Envelope bounds from Coulomb and oscillator tangents

(a) A particle in three dimensions has H = −∇² + V with V = (1/2) ln r − 1/(2√(r² + 1)) (ħ²/2m = 1). E(n, ℓ) is the level with n radial nodes and angular momentum ℓ. Enclose E(0, 0), E(0, 4) and E(2, 1).
(b) As in (a), with V = ln r − 1/(2√(r² + 1)).
(c) As in (a), with V = 2 ln r − 1/(2√(r² + 1)).

Bounds are rounded outwards (lower ones down, upper ones up). Percentage gaps come from the rounded numbers as printed.

(a) Here V′ = 1/(2r) + r/(2(r² + 1)^(3/2)), and
  (r²V′)′ = 1/2 + 3r²/(2(r² + 1)^(5/2)) ≥ 0
  (V′/r)′ = −1/r³ − 3r/(2(r² + 1)^(5/2)) ≤ 0
So V is convex in −1/r and concave in r². It lies above each tangent A − Z/r, with levels A − Z²/(2n + 2ℓ + 2)², and below each tangent B + ω²r², with levels B + ω(4n + 2ℓ + 3).

E(0, 0). The best Coulomb contact solves r³V′ = 2, near r = 1.70. At r = 5/3, Z = r²V′ = 5/6 + 125√34/2312 and A = V + rV′ = 1/2 − 27√34/2312 + ln(5/3)/2, so E ≥ 1/2 − 27√34/2312 + ln(5/3)/2 − (5/12 + 125√34/4624)² > 0.357. For the oscillator r³V′ = 9/2 near 2.62. At r = 3, ω² = V′/(2r) = 1/36 + √10/400 and B = V − rV′/2 = −1/4 − 29√10/400 + (1/2) ln 3, so E ≤ −1/4 − 29√10/400 + (1/2) ln 3 + 3√(1/36 + √10/400) < 0.637.

E(0, 4). The best Coulomb contact solves r³V′ = 50, near r = 9.52. At r = 10, Z = r²V′ = 5 + 500√101/10201 and A = V + rV′ = 1/2 − √101/20402 + (1/2) ln 10, so E ≥ 1/2 − √101/20402 + (1/2) ln 10 − (1/2 + 50√101/10201)² > 1.349. For the oscillator r³V′ = 121/2 near 10.5. At r = 11, ω² = V′/(2r) = 1/484 + √122/59536 and B = V − rV′/2 = −1/4 − 365√122/59536 + (1/2) ln 11, so E ≤ −1/4 − 365√122/59536 + (1/2) ln 11 + 11√(1/484 + √122/59536) < 1.404.

E(2, 1). The best Coulomb contact solves r³V′ = 32, near r = 7.53. At r = 8, Z = r²V′ = 4 + 256√65/4225 and A = V + rV′ = 1/2 − √65/8450 + (1/2) ln 8, so E ≥ 1/2 − √65/8450 + (1/2) ln 8 − (1/2 + 32√65/4225)² > 1.223. For the oscillator r³V′ = 169/2 near 12.5. At r = 13, ω² = V′/(2r) = 1/676 + √170/115600 and B = V − rV′/2 = −1/4 − 509√170/115600 + (1/2) ln 13, so E ≤ −1/4 − 509√170/115600 + (1/2) ln 13 + 13√(1/676 + √170/115600) < 1.494.

The bounds, and their gap as a share of the state's kinetic energy, are
level | lower | upper | numerical (uncertified) | kinetic energy (uncertified) | gap
E(0, 0) | 0.357 | 0.637 | 0.4865 | 0.327 | 86%
E(0, 4) | 1.349 | 1.404 | 1.3712 | 0.276 | 20%
E(2, 1) | 1.223 | 1.494 | 1.3582 | 0.279 | 97%

(b) Here V′ = 1/r + r/(2(r² + 1)^(3/2)), and
  (r²V′)′ = 1 + 3r²/(2(r² + 1)^(5/2)) ≥ 0
  (V′/r)′ = −2/r³ − 3r/(2(r² + 1)^(5/2)) ≤ 0
So V is convex in −1/r and concave in r².

E(0, 0). The best Coulomb contact solves r³V′ = 2, near r = 1.30. At r = 4/3, Z = r²V′ = 596/375 and A = V + rV′ = 223/250 + ln(4/3), so E ≥ 223/250 + ln(4/3) − (298/375)² > 0.548. For the oscillator r³V′ = 9/2 near 1.95. At r = 2, ω² = V′/(2r) = 1/8 + √5/100 and B = V − rV′/2 = −1/2 − 7√5/50 + ln 2, so E ≤ −1/2 − 7√5/50 + ln 2 + 3√(1/8 + √5/100) < 1.032.

E(0, 4). The best Coulomb contact solves r³V′ = 50, near r = 6.83. At r = 7, Z = r²V′ = 7 + 343√2/1000 and A = V + rV′ = 1 − √2/1000 + ln 7, so E ≥ 1 − √2/1000 + ln 7 − (7/10 + 343√2/10000)² > 2.384. For the oscillator r³V′ = 121/2 near 7.54. At r = 8, ω² = V′/(2r) = 1/128 + √65/16900 and B = V − rV′/2 = −1/2 − 97√65/8450 + ln 8, so E ≤ −1/2 − 97√65/8450 + ln 8 + 11√(1/128 + √65/16900) < 2.489.

E(2, 1). The best Coulomb contact solves r³V′ = 32, near r = 5.42. At r = 5, Z = r²V′ = 5 + 125√26/1352 and A = V + rV′ = 1 − √26/1352 + ln 5, so E ≥ 1 − √26/1352 + ln 5 − (5/8 + 125√26/10816)² > 2.137. For the oscillator r³V′ = 169/2 near 8.95. At r = 9, ω² = V′/(2r) = 1/162 + √82/26896 and B = V − rV′/2 = −1/2 − 245√82/26896 + ln 9, so E ≤ −1/2 − 245√82/26896 + ln 9 + 13√(1/162 + √82/26896) < 2.664.

The bounds, and their gap as a share of the state's kinetic energy, are
level | lower | upper | numerical (uncertified) | kinetic energy (uncertified) | gap
E(0, 0) | 0.548 | 1.032 | 0.7853 | 0.582 | 83%
E(0, 4) | 2.384 | 2.489 | 2.4265 | 0.535 | 20%
E(2, 1) | 2.137 | 2.664 | 2.4088 | 0.537 | 98%

(c) Here V′ = 2/r + r/(2(r² + 1)^(3/2)), and
  (r²V′)′ = 2 + 3r²/(2(r² + 1)^(5/2)) ≥ 0
  (V′/r)′ = −4/r³ − 3r/(2(r² + 1)^(5/2)) ≤ 0
So V is convex in −1/r and concave in r².

E(0, 0). The best Coulomb contact solves r³V′ = 2, near r = 0.959. At r = 1, Z = r²V′ = 2 + √2/8 and A = V + rV′ = 2 − √2/8, so E ≥ 2 − √2/8 − (1 + √2/16)² > 0.63. For the oscillator r³V′ = 9/2 near 1.43. At r = 3/2, ω² = V′/(2r) = 4/9 + 2√13/169 and B = V − rV′/2 = −1 − 35√13/338 + 2 ln(3/2), so E ≤ −1 − 35√13/338 + 2 ln(3/2) + 3√(4/9 + 2√13/169) < 1.54.

E(0, 4). The best Coulomb contact solves r³V′ = 50, near r = 4.88. At r = 5, Z = r²V′ = 10 + 125√26/1352 and A = V + rV′ = 2 − √26/1352 + 2 ln 5, so E ≥ 2 − √26/1352 + 2 ln 5 − (1 + 25√26/2704)² > 4.11. For the oscillator r³V′ = 121/2 near 5.38. At r = 5, ω² = V′/(2r) = 1/25 + √26/2704 and B = V − rV′/2 = −1 − 77√26/2704 + 2 ln 5, so E ≤ −1 − 77√26/2704 + 2 ln 5 + 11√(1/25 + √26/2704) < 4.33.

E(2, 1). The best Coulomb contact solves r³V′ = 32, near r = 3.89. At r = 4, Z = r²V′ = 8 + 32√17/289 and A = V + rV′ = 2 − √17/578 + 2 ln 4, so E ≥ 2 − √17/578 + 2 ln 4 − (1 + 4√17/289)² > 3.64. For the oscillator r³V′ = 169/2 near 6.38. At r = 6, ω² = V′/(2r) = 1/36 + √37/5476 and B = V − rV′/2 = −1 − 55√37/2738 + 2 ln 6, so E ≤ −1 − 55√37/2738 + 2 ln 6 + 13√(1/36 + √37/5476) < 4.68.

The bounds, and their gap as a share of the state's kinetic energy, are
level | lower | upper | numerical (uncertified) | kinetic energy (uncertified) | gap
E(0, 0) | 0.63 | 1.54 | 1.083 | 1.08 | 84%
E(0, 4) | 4.11 | 4.33 | 4.203 | 1.05 | 21%
E(2, 1) | 3.64 | 4.68 | 4.179 | 1.05 | 99.0%